Which orbitals give the best lower bound from a few operators: 3 electrons in 4 orbitals of the radical cation of disilene with its H3–Si1–Si2–H5 dihedral at 92°

H₄Si₂⁺, the radical cation of disilene (SMILES [SiH2]=[SiH2], with its heavy atoms numbered from the left), turned about its Si1–Si2 bond so that the dihedral H3–Si1–Si2–H5 is 92° (from 180°). Bond lengths in Å: Si1–Si2 2.26; Si2–H5 1.46. We keep 3 electrons in 4 localized ROHF/6-31G* orbitals of the doublet, and freeze the other 28. Filled in the mean field: 1 = σ(Si2–H5). Half filled: 2 = π(Si1–Si2). Empty: 3 = π*(Si1–Si2), 4 = σ*(Si2–H5).

Let a_p and b_p remove an up and a down electron from orbital p, and E_pq = a_p†a_q + b_p†b_q. Then H = Σ h_pq E_pq + ½ Σ (pq|rs) (E_pq E_rs − δ_qr E_ps) is defined by these rounded integrals, with h_pq = h_qp and (pq|rs) = (qp|rs) = (rs|pq). Any others are set to zero. That can drop small repulsion integrals, apart from their mean field, which we add to h. With that and the rounding, this H is only a model of the active space. Energies are in millihartree.
h11 = −1614, h22 = −954, h33 = −872, h44 = −939, h12 = −20, h13 = −16, h14 = 48, h23 = 139, h24 = 23, h34 = 64
(11|11) = 582, (11|22) = 247, (11|33) = 255, (11|44) = 507, (22|22) = 286, (22|33) = 284, (22|44) = 251, (33|33) = 292, (33|44) = 256, (44|44) = 492
(12|12) = 14, (13|13) = 16, (14|14) = 120, (23|23) = 80, (24|24) = 12, (34|34) = 14
(11|12) = 27, (11|13) = 10, (11|14) = −73, (11|23) = −75, (11|24) = −17, (11|34) = 12, (22|12) = −7, (22|13) = 3, (22|14) = 29, (33|12) = −6, (33|13) = 4, (33|14) = 30, (33|24) = 3, (44|12) = 26, (44|14) = −76, (44|23) = −69, (44|24) = −13, (44|34) = 5
(12|13) = −11, (12|14) = −11, (12|23) = −5, (12|24) = 7, (12|34) = −8, (13|14) = 5, (13|23) = −7, (13|24) = −9, (13|34) = 11, (14|23) = −11, (14|24) = 16, (14|34) = −13, (23|24) = 2, (23|34) = 6, (24|34) = −11

E₀ is the lowest energy of this finite-basis H for 3 electrons with total spin 1/2. ⟨H⟩ is linear in the moments γ_pq = ⟨E_pq⟩ and Γ(pq|rs) = ⟨E_pq E_rs⟩ − δ_qr γ_ps, the spin-free one- and two-electron reduced density matrices (RDMs). As H is real, we can take the state to be real, with γ_pq = γ_qp and Γ(pq|rs) = Γ(rs|pq) = Γ(qp|sr). Minimizing ⟨H⟩ over all values of the moments that meet a chosen set of necessary conditions is a semidefinite program, and gives a lower bound (the variational 2-RDM method, or bootstrap).

Our operators are the excitations E_pq, the triplet excitations M_pq = √6 b_p†a_q, the singlet pairs S_pq = b_q a_p + b_p a_q, the triplet pairs T_pq = √6 a_q a_p, the hole pairs S† and T†, and c_p = √2 a_p and c†. The square roots only clear fractions. Averaging a state over all directions of its spin leaves γ and Γ unchanged, so we always do so, for trial states too. Then γ and Γ determine the averages of our operators' products. Normal ordering gives
⟨E_pq†E_rs⟩ = δ_pr γ_qs + Γ(qp|rs)
⟨M_pq†M_rs⟩ = 3δ_pr γ_qs − Γ(qp|rs) − 2Γ(qs|rp)
⟨S_pq†S_rs⟩ = Γ(pr|qs) + Γ(ps|qr)
⟨T_pq†T_rs⟩ = Γ(pr|qs) − Γ(ps|qr)
For holes, add 2δ_pq w_rs + 2δ_rs w_pq − δ_ps w_rq − δ_rq w_ps to each Γ(pq|rs), where w = δ − γ.

The N-representability conditions that we impose are:
- Sum rules, two for the number of electrons and one for the total spin: Σ γ_pp = 3, Σ_r Γ(pq|rr) = 2γ_pq and Σ Γ(pq|qp) = 0.
- Box bounds: 0 ≤ γ_pp ≤ 2, 0 ≤ Γ(pp|qq) ≤ 4, and any other γ is within ±1 and Γ within ±2.
- ⟨A†A⟩ ≥ 0 for each single operator A above.
- The square O†O has ⟨O†O⟩ ≥ 0 for every real combination O of the operators in a chosen basis, so that their moment matrix ⟨A†B⟩ is positive semidefinite. It has a block for each type of operator, and the constant 1 counts as type E. Complete blocks give the P (S, T), Q (S†, T†) and G (E, M) conditions.

This H is small enough to diagonalize, so we do that first. To make a trial state, we take the main kets of the exact lowest state, and optimize and round their amplitudes. This trial state, which we don't normalize, gives an upper bound. In its kets, pq creates the singlet pair a_p†b_q† + a_q†b_p†, pp creates a_p†b_p†, and a lone p creates a_p†.
ψ = 200|11 2⟩ − 19|44 2⟩ + 4|44 1⟩ + 3|24 1⟩ − 3|33 2⟩ − 3|34 1⟩ + 2|12 3⟩ + 2|14 2⟩ − 2|22 3⟩ − 2|22 4⟩
Its energy is U ≈ −3132.593, and its correlation energy, counted from its first ket, is 12.6. The orbitals hold 1.98, 1.00, 0.00 and 0.02 electrons. By the gap we mean U minus the lower bound, and by a gain or loss a rise or fall of the lower bound. We also solve with complete blocks beforehand, and use that bound and E₀ to judge our progress and decide when to stop.

We start with an empty basis. The bound is then −6758.

A complete block is the same condition in any orbitals, but a few operators are not, and nor are the box bounds. We add up to 26 operators in these orbitals, and then start again in atom-centred orbitals that span the same space. To set that budget, we made a first run in each set of orbitals, not shown here. Each could go past 16 operators while its gap was still large, but had to stop once it had 28 or more. They added 26 and 29 respectively, and the second was cut off with its gap still large. We took the smallest number, but at least 16. At each step we look for single operators or small groups that would rule out the current minimizer, and shortlist them, mainly by cheap estimates that use ψ. We try each candidate by solving again, and keep the one that raises the bound most per operator. Those that we show or work through are picked afterwards: the winner, and a sample that favours large gains and violations. Choices are made before rounding, and ties or very near ties are broken arbitrarily. Gains, losses and computed bounds follow from the rounded gaps, so a very small gain or loss shows as zero. Moments, matrix entries, weights and other diagnostics are each rounded from unrounded values, so they can disagree in the last digits, or show as zero when small. Numbers are computed in floating point unless they are called proved. Proved bounds are rounded outwards, and the windows between them come from the printed numbers, as do percentages. By the minimizer we mean the optimal moments, taken near their analytic centre if they aren't unique.

The dual solution is a certificate: it writes ⟨H⟩ as the bound plus nonnegative terms, such as weighted squares. A term's slack is its value in ψ, so the slacks add up to the gap and show where the bound, or ψ, falls short. In a tight certificate, an operator's square can therefore have a large weight only if the operator nearly annihilates ψ. A certificate's split into squares isn't unique, so squares that we quote in different places can come from different splits.

Step 1. The gap is 3625. We try 22 candidates, and show 5.
Terms with most slack, taking at most one from each block: 138(2 + Γ(22|23)) has 276; 138(2 + Γ(23|33)) has 276; 120(2 + Γ(14|14)) has 217.
The off-diagonal moments that lower the minimizer's energy most, relative to ψ, are Γ(14|44) = 2 (0.00 in ψ; coefficient −152 in ⟨H⟩, counting every term with this moment), Γ(11|23) = 2 (0.00 in ψ; coefficient −150 in ⟨H⟩), Γ(11|14) = 2 (0.00 in ψ; coefficient −146 in ⟨H⟩) and γ23 = −1 (0.00 in ψ; coefficient 278 in ⟨H⟩).
Gains from some candidates: E14, E41, E43 and E44 → 573; M11, M12 and M13 → 355; M12 and M13 → 187; M23 and M33 → 234; S23 and S33 → 276.
A larger group can help where its members can't. So when progress is slow, we may also add many of a block's operators at once, and repeatedly drop those that the certificate needs least. Of the groups along the way that are small enough for one step (never over 14) and keep over 15% of the gain that the pruning starts with, we take the one that gains most per operator. Blocks that are hardly violated or lack fewer than four operators are left out. A dash means that the operators added gain too little to be worth pruning, or that pruning left no such group.
block | lowest eigenvalue if complete | missing operators | gain from all | group left by pruning | its gain | per operator
E | −16 | 17 | 3583 | 1, E11, E14, E23, E44 | 1448 | 290
M | −30 | 16 | 3528 | M11, M12, M13, M14, M44 | 1454 | 291
S | −15 | 10 | 3064 | S11, S14, S22, S23, S33, S44 | 1856 | 309
S† | −15 | 10 | 2642 | S11†, S12†, S13†, S14†, S22†, S23†, S24†, S33†, S34†, S44† | 2642 | 264
T | −3.6 | 6 | 10 | – | – | –
T† | −5.2 | 6 | 56 | – | – | –
c | −1.4 | 4 | 144 | – | – | –
c† | −0.62 | 4 | 16 | – | – | –
We keep S11, S14, S22, S23, S33 and S44.

In tables, O combines the new operators, and perhaps some already in the basis, so that its square has a negative average at the minimizer.

Steps 2 and 3, showing only what we keep:
step | gap | add | O | ⟨O†O⟩ | in ψ | gain
2 | 1769 | S12 | S12 − 0.8 S23 − 0.8 S33 | −12 | 1.0 | 293
3 | 1476 | S24 | S24 + S33 | −8.0 | 0.01 | 277

Step 4. The gap is 1199. We try 22 candidates, and show 7.
Off the diagonal, the energy is lowered most by Γ(11|23) = 2 (0.00 in ψ; coefficient −150 in ⟨H⟩), γ34 = −1 (0.00 in ψ; coefficient 128 in ⟨H⟩), Γ(14|33) = −2 (0.00 in ψ; coefficient 60 in ⟨H⟩) and γ14 = −1 (0.00 in ψ; coefficient 96 in ⟨H⟩).
add | O | ⟨O†O⟩ | in ψ | gain
E31, E34 | E34 + 0.7 E31 | −3.2 | 1.0 | 61
M11, M14 | M11 + M14 | −7.2 | 0.06 | 196
M13, M33 | M13 + M33 | −12 | <0.1 | 16
M13, M43 | M13 − M43 | −12 | <0.1 | 81
S13 | S13 − 0.7 S24 − 0.7 S33 | −11 | <0.1 | 302
S34 | S23 + S34 | −8.0 | <0.01 | 240
S12†, S13†, S34† | S12† − 0.9 S13† − 0.8 S34† | −17 | 1.2 | 168
We keep S13, which takes a singlet pair from σ(Si2–H5) and π*(Si1–Si2). To see why S13 and S11 go together, note that S13|12 3⟩ = −0.5 S11|11 2⟩. These kets have amplitudes 2 and 200 in ψ, so they cancel in S13 + 0.005 S11. Its square averages to 0.00022 in ψ, against 0.00032 for S13 alone. The new certificate has S13 in the square of S13 − 0.14 S23 − 0.1 S24 − 0.06 S44 + 0.009 S11 + …, with weight 112, and its cross terms with S13 supply all of the coefficient −26 of Γ(14|34) in ⟨H⟩.

Step 5. The gap is 897. We try 22 candidates, and show 11.
Terms with most slack: 184(1 + γ14) has 185; 128(1 + γ34) has 128; 26(2 − Γ(14|43)) has 52.
(a) The minimizer has γ14 = −1 (0.00 in ψ; coefficient 96 in ⟨H⟩), γ11 = 1.96, γ44 = 0.03, Γ(11|11) = 1.92, Γ(11|14) = 0.23, Γ(11|44) = 0.03 and Γ(14|41) = 0.03. For O = S11† − S14†,
⟨O†O⟩ = [4 − 4γ11 + 2Γ(11|11)] + [2 − γ11 − γ44 + Γ(11|44) + Γ(14|41)] − 2[2Γ(11|14) − 2γ14] = 0.00 + 0.07 − 4.92 = −4.85, against 0.04 in ψ.
Adding S11† and S14† would constrain γ14, whose box-bound term has slack 185. They gain 201.
(b) The minimizer has Γ(23|34) = −2 (0.00 in ψ; coefficient 12 in ⟨H⟩) and Γ(24|33) = −2 (0.00 in ψ; coefficient 6 in ⟨H⟩). For A = S34, B = S13 and C = S23,
⟨A†A⟩ = Γ(33|44) + Γ(34|43) = 0
⟨A†B⟩ = Γ(13|34) + Γ(14|33) = −4, ⟨B†B⟩ = Γ(11|33) + Γ(13|31) = 0.01
⟨A†C⟩ = Γ(23|34) + Γ(24|33) = −4, ⟨B†C⟩ = Γ(12|33) + Γ(13|32) = −0.01, ⟨C†C⟩ = Γ(22|33) + Γ(23|32) = 0.01
So O = A + 0.7B + 0.7C has ⟨O†O⟩ = −11, against less than 0.1 in ψ.
Adding S34 would constrain Γ(14|43), Γ(24|43), Γ(13|34), Γ(14|23) and 8 more, whose box-bound terms have slack 52 + 44 + 44 + 44 + 208 = 392. It gains 336.
(c) The minimizer has Γ(24|43) = 2 (0.00 in ψ; coefficient −22 in ⟨H⟩), Γ(13|34) = −2 (0.00 in ψ; coefficient 22 in ⟨H⟩), Γ(13|24) = 2 (0.01 in ψ; coefficient −18 in ⟨H⟩), Γ(13|31) = −0.02, Γ(24|42) = 0.00 and Γ(34|43) = 0. For O = E34 − 0.9 E24 + 0.8 E31,
⟨O†O⟩ = [γ44 + Γ(34|43)] + 0.81[γ44 + Γ(24|42)] + 0.64[γ11 + Γ(13|31)] − 1.8Γ(24|43) + 1.6[γ14 + Γ(13|34)] − 1.44Γ(13|24) = 0.03 + 0.02 + 1.24 − 3.60 − 4.80 − 2.88 = −9.99, against 1.3 in ψ.
Adding E24, E31 and E34 would constrain γ14, Γ(24|43), Γ(13|34) and Γ(13|24), whose box-bound terms have slack 185 + 44 + 44 + 36 = 309. They gain 136.
Gains from other candidates: the constant and E14 → 120; E31 and E34 → 60; M11 and M14 → 195; M13, M23 and M43 → 175; M13, M43 and M44 → 168; M14 and M33 → 66; M41 and M44 → 110; c3 and c4 → 124.
We keep S34, which takes a singlet pair from π*(Si1–Si2) and σ*(Si2–H5). Note that S34|34 1⟩ = −2 S12|11 2⟩. These kets have amplitudes −3 and 200 in ψ, so they cancel in S34 − 0.03 S12. Its square averages to 0.0000009 in ψ, against 0.00089 for S34 alone. The new certificate has S34 in the square of S34 − 0.06 S14 + 0.05 S13 − 0.04 S12 + …, with weight 212, and its cross terms with S34 supply all of the coefficient −18 of Γ(13|24) in ⟨H⟩.

Step 6. The gap is 561. We try 22 candidates, and show 8.
Terms with most slack: 172(1 + γ14) has 173; 120(1 + γ34) has 120; the square of S14 − 0.34 S44 − 0.3 S11 − 0.27 S12 + … with weight 132 has 45.
(a) The minimizer has γ14 = −1 (0.00 in ψ; coefficient 96 in ⟨H⟩), γ11 = 1.96, γ44 = 0.03, Γ(11|11) = 1.92, Γ(11|14) = 0.22, Γ(11|44) = 0.03 and Γ(14|41) = 0.03. For O = S11† − S14†,
⟨O†O⟩ = [4 − 4γ11 + 2Γ(11|11)] + [2 − γ11 − γ44 + Γ(11|44) + Γ(14|41)] − 2[2Γ(11|14) − 2γ14] = 0.00 + 0.07 − 4.88 = −4.81, against 0.04 in ψ.
Adding S11† and S14† would constrain γ14, whose box-bound term has slack 173. They gain 188.
(b) The minimizer has γ34 = −1 (0.00 in ψ; coefficient 128 in ⟨H⟩) and γ24 = −1 (0.00 in ψ; coefficient 46 in ⟨H⟩). For A = M44, B = M43 and C = M42,
⟨A†A⟩ = 3γ44 − 3Γ(44|44) = 0
⟨A†B⟩ = 3γ34 − 3Γ(34|44) = −3.01, ⟨B†B⟩ = 3γ33 − 2Γ(33|44) − Γ(34|43) = 0.08
⟨A†C⟩ = 3γ24 − 3Γ(24|44) = −2.97, ⟨B†C⟩ = 3γ23 − 2Γ(23|44) − Γ(24|43) = −1.00, ⟨C†C⟩ = 3γ22 − 2Γ(22|44) − Γ(24|42) = 2.95
So O = A + 0.8B + 0.5C has ⟨O†O⟩ = −7.8, against 0.75 in ψ.
Adding M42, M43 and M44 would constrain γ34, Γ(23|44), γ24 and γ23, whose box-bound terms have slack 120 + 24 + 22 + 22 = 188. They gain 146.
(c) The minimizer has Γ(13|44) = −2 (0.00 in ψ; coefficient 0 in ⟨H⟩) and Γ(23|44) = −2 (0.00 in ψ; coefficient −138 in ⟨H⟩). For A = T34, B = T14 and C = T24,
⟨A†A⟩ = Γ(33|44) − Γ(34|43) = 0
⟨A†B⟩ = Γ(13|44) − Γ(14|43) = −3.99, ⟨B†B⟩ = Γ(11|44) − Γ(14|41) = 0
⟨A†C⟩ = Γ(23|44) − Γ(24|43) = −4.00, ⟨B†C⟩ = Γ(12|44) − Γ(14|42) = −0.83, ⟨C†C⟩ = Γ(22|44) − Γ(24|42) = 0
So O = A + 0.8B + 0.8C has ⟨O†O⟩ = −14, against less than 0.1 in ψ.
Adding T14, T24 and T34 would constrain Γ(23|44) and Γ(13|44), whose box-bound terms have slack 24 + 20 = 44. They gain 45.
Gains from other candidates: E33 and E34 → 114; M11 and M14 → 183; T13, T14 and T24 → 47; T23 and T34 → 12; c3 and c4 → 115.
We keep S11† and S14†. Since S11† puts an electron into the nearly full σ(Si2–H5), it nearly annihilates ψ, and its square averages to only 0.037 there. The new certificate has S11† in the square of S11† − 0.67 S14†, with weight 64.

Steps 7 to 17, showing only what we keep:
step | gap | add | O | ⟨O†O⟩ | in ψ | gain
7 | 373 | S13† | S11† − S13† | −2.1 | 0.06 | 116
8 | 257.1 | S12† | S11† + S12† | −5.3 | 0.06 | 66.0
9 | 191.1 | T13, T14, T24, T34 | T13 + T14 + T24 + T34 | −48 | <0.1 | 137.8
10 | 53.3 | T23 | T14 + T23 | −8.0 | 0.01 | 34.6
11 | 18.74 | T12 | T34 + 0.7 T12 | −4.1 | 1.5 | 8.32
12 | 10.42 | S44† | S11† + 0.1 S44† | −0.047 | 0.0018 | 4.19
13 | 6.23 | S22† | S11† + S22† | −0.33 | 0.041 | 0.89
14 | 5.34 | S24† | S11† − 0.2 S24† + 0.1 S44† | −0.039 | 0.034 | 0.86
15 | 4.48 | S23† | S11† − 0.1 S23† + 0.1 S44† | −0.015 | 0.0079 | 0.74
16 | 3.74 | S33† | S11† + 0.1 S44† + 0.05 S33† | −0.0067 | 0.0059 | 0.53
17 | 3.21 | S34† | S12† − 0.3 S13† + 0.1 S24† − 0.06 S34† | −0.0047 | 0.021 | 0.32

With 26 operators added, the bound is −3135.486 and the gap is 2.893.

The sum-of-squares certificate for the conditions that we chose, rounded to rational numbers and verified in exact arithmetic, proves E₀ ≥ −3135.487. These are some of its main squares:
weight | operator | slack
171 | S14 − 0.26 S44 + 0.15 S13 + 0.11 S24 + … | 0.05
143 | S11† − 0.3 S14† + 0.1 S44† + 0.08 S12† + … | 0.13
131 | S44 + 0.12 S34 + 0.1 S11 + 0.05 S33 + … | 0.05
Since S14 takes an electron from the nearly empty σ*(Si2–H5), it nearly annihilates ψ, and its square averages to only 0.0006 there.

With the trial state, we have proved −3135.487 ≤ E₀ ≤ −3132.593, a window of 2.894, or 23% of ψ's correlation energy. Our earlier diagonalization gave E₀ ≈ −3132.684, so the lower bound is off by 2.803 and the upper by 0.091.

Now take atom-centred orbitals. In terms of the first set of orbitals χ, they are:
1 = sp(Si2→H5) ≈ 0.70χ1 + 0.71χ4
2 = s(H5) ≈ 0.71χ1 + 0.12χ2 − 0.69χ4
3 = p(Si1) ≈ 0.70χ2 + 0.71χ3
4 = p(Si2) ≈ −0.70χ2 + 0.70χ3 − 0.12χ4
The integrals are rounded afresh, so E₀ may change a little:
h11 = −1220, h22 = −1331, h33 = −770, h44 = −1058, h12 = −337, h13 = 44, h14 = −6, h23 = −36, h24 = −28, h34 = 35
(11|11) = 491, (11|22) = 404, (11|33) = 198, (11|44) = 366, (22|22) = 801, (22|33) = 160, (22|44) = 279, (33|33) = 369, (33|44) = 205, (44|44) = 369
(12|12) = 15, (13|13) = 3, (14|14) = 43, (24|24) = 3, (34|34) = 2
(11|12) = 26, (11|13) = 9, (11|14) = −5, (11|23) = 4, (11|24) = 4, (11|34) = 5, (22|12) = 16, (22|13) = 12, (22|14) = 2, (22|23) = −7, (22|24) = 14, (22|34) = 3, (33|12) = −5, (33|14) = 6, (33|23) = −3, (33|24) = −3, (44|12) = 2, (44|23) = 3, (44|34) = 2
(12|13) = 3, (13|14) = 3, (14|24) = 2

As before, we first diagonalize H, solve with complete blocks, and make a trial state:
ψ = 100|12 4⟩ − 97|12 3⟩ + 84|22 4⟩ − 81|22 3⟩ − 80|11 3⟩ + 77|11 4⟩ − 21|11 2⟩ + 18|22 1⟩ − 7|44 1⟩ + 6|34 1⟩ + 6|34 2⟩ + 5|14 2⟩ − 5|44 2⟩ + 4|44 3⟩ − 3|33 2⟩ − 2|33 1⟩
Its energy is U ≈ −3132.314, and its correlation energy, counted from the determinant of its most occupied natural orbitals, is 12.4. The orbitals hold 0.99, 1.02, 0.49 and 0.50 electrons.

With the same starting basis, the bound is −4193.

Steps 1 to 6, showing only what we keep:
step | gap | add | O | ⟨O†O⟩ | in ψ | gain
1 | 1061 | c1, c2, c3 | c1 + c3 − 0.9 c2 | −3.8 | 0.35 | 172
2 | 889 | S11†, S12†, S22†, S44† | S11† + 0.9 S12† + 0.8 S22† + 0.8 S44† | −36 | 1.6 | 265
3 | 624 | S24† | S22† + 0.9 S24† | −10 | 1.4 | 67
4 | 557 | c4 | c3 + c4 | −1.1 | <0.01 | 53
5 | 504 | S23† | S22† − 0.9 S23† | −8.7 | 1.4 | 45
6 | 459 | S14† | S14† + 0.9 S24† | −6.7 | 0.03 | 36

Step 7. The gap is 423. We try 22 candidates, and show 8.
Slack in each block or other part of the certificate, leaving out any that rounds to zero: box bounds 269, single operators 39, S† 85, c 30.
Terms with most slack: the square of S22† + 0.34 S11† + 0.34 S44† − 0.32 S14† + … with weight 29 has 62; 23(2 + Γ(13|22)) has 44; 18(2 + Γ(11|13)) has 35.
(a) The minimizer has Γ(13|41) = −2 (0.25 in ψ; coefficient 6 in ⟨H⟩) and Γ(11|34) = −2 (−0.48 in ψ; coefficient 10 in ⟨H⟩). For A = S13† and B = S14†,
⟨A†A⟩ = 2 − γ11 − γ33 + Γ(11|33) + Γ(13|31) = 0.62
⟨A†B⟩ = −γ34 + Γ(11|34) + Γ(13|41) = −3.50, ⟨B†B⟩ = 2 − γ11 − γ44 + Γ(11|44) + Γ(14|41) = 0.43
So O = A + B has ⟨O†O⟩ = −6.0, against 2.0 in ψ.
Adding S13† would constrain Γ(11|13), Γ(12|33), Γ(13|41), Γ(12|31) and 3 more, whose box-bound terms have slack 35 + 14 + 14 + 11 + 21 = 95. It gains 51.
(b) The minimizer has Γ(11|13) = −2 (−0.04 in ψ; coefficient 18 in ⟨H⟩), Γ(11|11) = 1.01, Γ(11|33) = 0.52 and Γ(13|31) = −0.44. For O = S13 + 0.8 S11,
⟨O†O⟩ = [Γ(11|33) + Γ(13|31)] + 1.28Γ(11|11) + 3.2Γ(11|13) = 0.08 + 1.29 − 6.40 = −5.03, against 0.62 in ψ.
Adding S11 and S13 would constrain Γ(11|13), whose box-bound term has slack 35. They gain 29.
Gains from other candidates: E11 and E13 → 31; E13 and E22 → 32; E22 and E31 → 25; M11, M23 and M43 → 36; M32, M33 and M34 → 36; S33† → 31.
We keep S13†, which puts a singlet pair into sp(Si2→H5) and p(Si1). The new certificate has S13† in the square of S13† + 0.8 S11† + 0.53 S12† + 0.53 S14†, with weight 5.6, and its cross terms with S13† supply all of the coefficient 6 of Γ(12|31) in ⟨H⟩.

Step 8. The gap is 372. We try 22 candidates, and show 10.
(a) The minimizer has Γ(12|22) = 0.97 (0.50 in ψ; coefficient 32 in ⟨H⟩), Γ(22|22) = 0 (0.43 in ψ), Γ(11|22) = 0.50 and Γ(12|21) = 0.50. For O = S22 − 0.8 S12,
⟨O†O⟩ = 2Γ(22|22) + 0.64[Γ(11|22) + Γ(12|21)] − 3.2Γ(12|22) = 0.00 + 0.64 − 3.10 = −2.46, against 0.01 in ψ.
Adding S12 and S22 gains 84.
(b) The minimizer has γ24 = 0.72 (−0.02 in ψ; coefficient −56 in ⟨H⟩) and Γ(12|41) = 2 (0.10 in ψ; coefficient 0 in ⟨H⟩). For A = T12† and B = T14†,
⟨A†A⟩ = 6 − 3γ11 − 3γ22 + Γ(11|22) − Γ(12|21) = 0
⟨A†B⟩ = −3γ24 + Γ(11|24) − Γ(12|41) = −6.12, ⟨B†B⟩ = 6 − 3γ11 − 3γ44 + Γ(11|44) − Γ(14|41) = 1.39
So O = A + 0.9B has ⟨O†O⟩ = −10, against 1.7 in ψ.
Adding T12† and T14† would constrain Γ(12|41), whose box-bound term has slack 24. They gain 38.
Gains from other candidates: E13 and E22 → 27; E33, E41 and E42 → 52; M32, M33 and M34 → 26; M33 and M34 → 8; S33† → 25; S34† → 14; T12, T14 and T24 → 50; T12†, T14† and T24† → 63.
We keep S12 and S22. The operator S12 − S22 takes an electron from the antibonding combination of sp(Si2→H5) and s(H5), φ1 − φ2 (where φ_p is orbital p), which holds only 0.03 electrons. So its square averages to only 0.036 in ψ, against 1.2 for S12 alone. The new certificate has S12 in the square of S22 − 0.71 S12, with weight 63.

Step 9. The gap is 287.9. We try 22 candidates, and show 7.
Slack by part: box bounds 162, single operators 12, S 2, S† 63, c 49.
Terms with most slack: the square of S11† + 0.52 S22† − 0.45 S14† + 0.35 S44† + … with weight 22 has 49; 24(2 + Γ(13|22)) has 46.
Off the diagonal, the energy is lowered most by γ13 = −0.66 (−0.08 in ψ; coefficient 88 in ⟨H⟩), Γ(13|22) = −2 (−0.09 in ψ; coefficient 24 in ⟨H⟩) and γ24 = 0.75 (−0.02 in ψ; coefficient −56 in ⟨H⟩).
add | O | ⟨O†O⟩ | in ψ | gain
M12, M14 | M12 − 0.9 M14 | −5.6 | 2.0 | 30.1
M32, M33, M34 | M33 + 0.7 M32 + 0.7 M34 | −20 | 1.3 | 25.4
M33, M34 | M33 + M34 | −12 | <0.1 | 8.0
S33† | S23† − 0.9 S33† | −7.1 | 2.5 | 26.7
S34† | S11† + 0.9 S34† | −5.9 | 1.6 | 11.8
T12, T14 | T12 + 0.9 T14 | −6.9 | 0.36 | 26.8
T12†, T14† | T12† + 0.9 T14† | −10 | 1.7 | 41.9
We keep S33†, which puts a singlet pair into p(Si1).

Steps 10 to 16, showing only what we keep:
step | gap | add | O | ⟨O†O⟩ | in ψ | gain
10 | 261.2 | S34† | S34† + 0.8 S11† − 0.7 S33† | −12 | 1.1 | 23.2
11 | 238.0 | S11, S14, S44 | S14 − 0.8 S11 − 0.7 S44 | −5.1 | 0.52 | 66.9
12 | 171.1 | E33, E41, E42 | E42 − 0.9 E33 − 0.9 E41 | −10 | 0.5 | 55.2
13 | 115.9 | E43 | E43 + 0.9 E41 | −3.0 | 0.92 | 15.8
14 | 100.1 | S34 | S34 + S44 | −2.9 | <0.01 | 17.3
15 | 82.8 | S13 | S13 + 0.8 S12 − 0.8 S22 | −2.4 | 0.19 | 13.8
16 | 69.0 | S23 | S23 − 0.9 S13 | −2.6 | 0.01 | 15.2

With 26 operators added, the bound is −3186.1 and the gap is 53.8.

The sum-of-squares certificate for the conditions that we chose, rounded to rational numbers and verified in exact arithmetic, proves E₀ ≥ −3186.2. These are some of its main squares:
weight | operator | slack
153 | c1 − 0.98 c2 + 0.26 c3 + 0.1 c4 | 6
89 | S22† + 0.65 S12† − 0.07 S14† + 0.06 S24† + … | 3
66 | S22 − 0.73 S12 + 0.09 S14 − 0.05 S13 + … | 2
The operator c1 − c2 takes an electron from the antibonding combination of sp(Si2→H5) and s(H5), φ1 − φ2, which holds only 0.03 electrons. So its square averages to only 0.060 in ψ, against 1.0 for c1 alone.

With the trial state, we have proved −3186.2 ≤ E₀ ≤ −3132.3, a window of 53.9, or 4.3 times ψ's correlation energy. Our earlier diagonalization gave E₀ ≈ −3132.4, so the lower bound is off by 53.8 and the upper by 0.1.

Each set of orbitals has its own trial state, and complete blocks would leave them gaps of 0.934 and 0.928. So to compare them, we give how far each gap is above that:
operators added, at most | localized orbitals | atom-centred orbitals
0 | 3624 | 1060
5 | 3624 | 888
10 | 560 | 458
16 | 190.2 | 237.1
21 | 5.30 | 170.2
26 | 1.959 | 52.9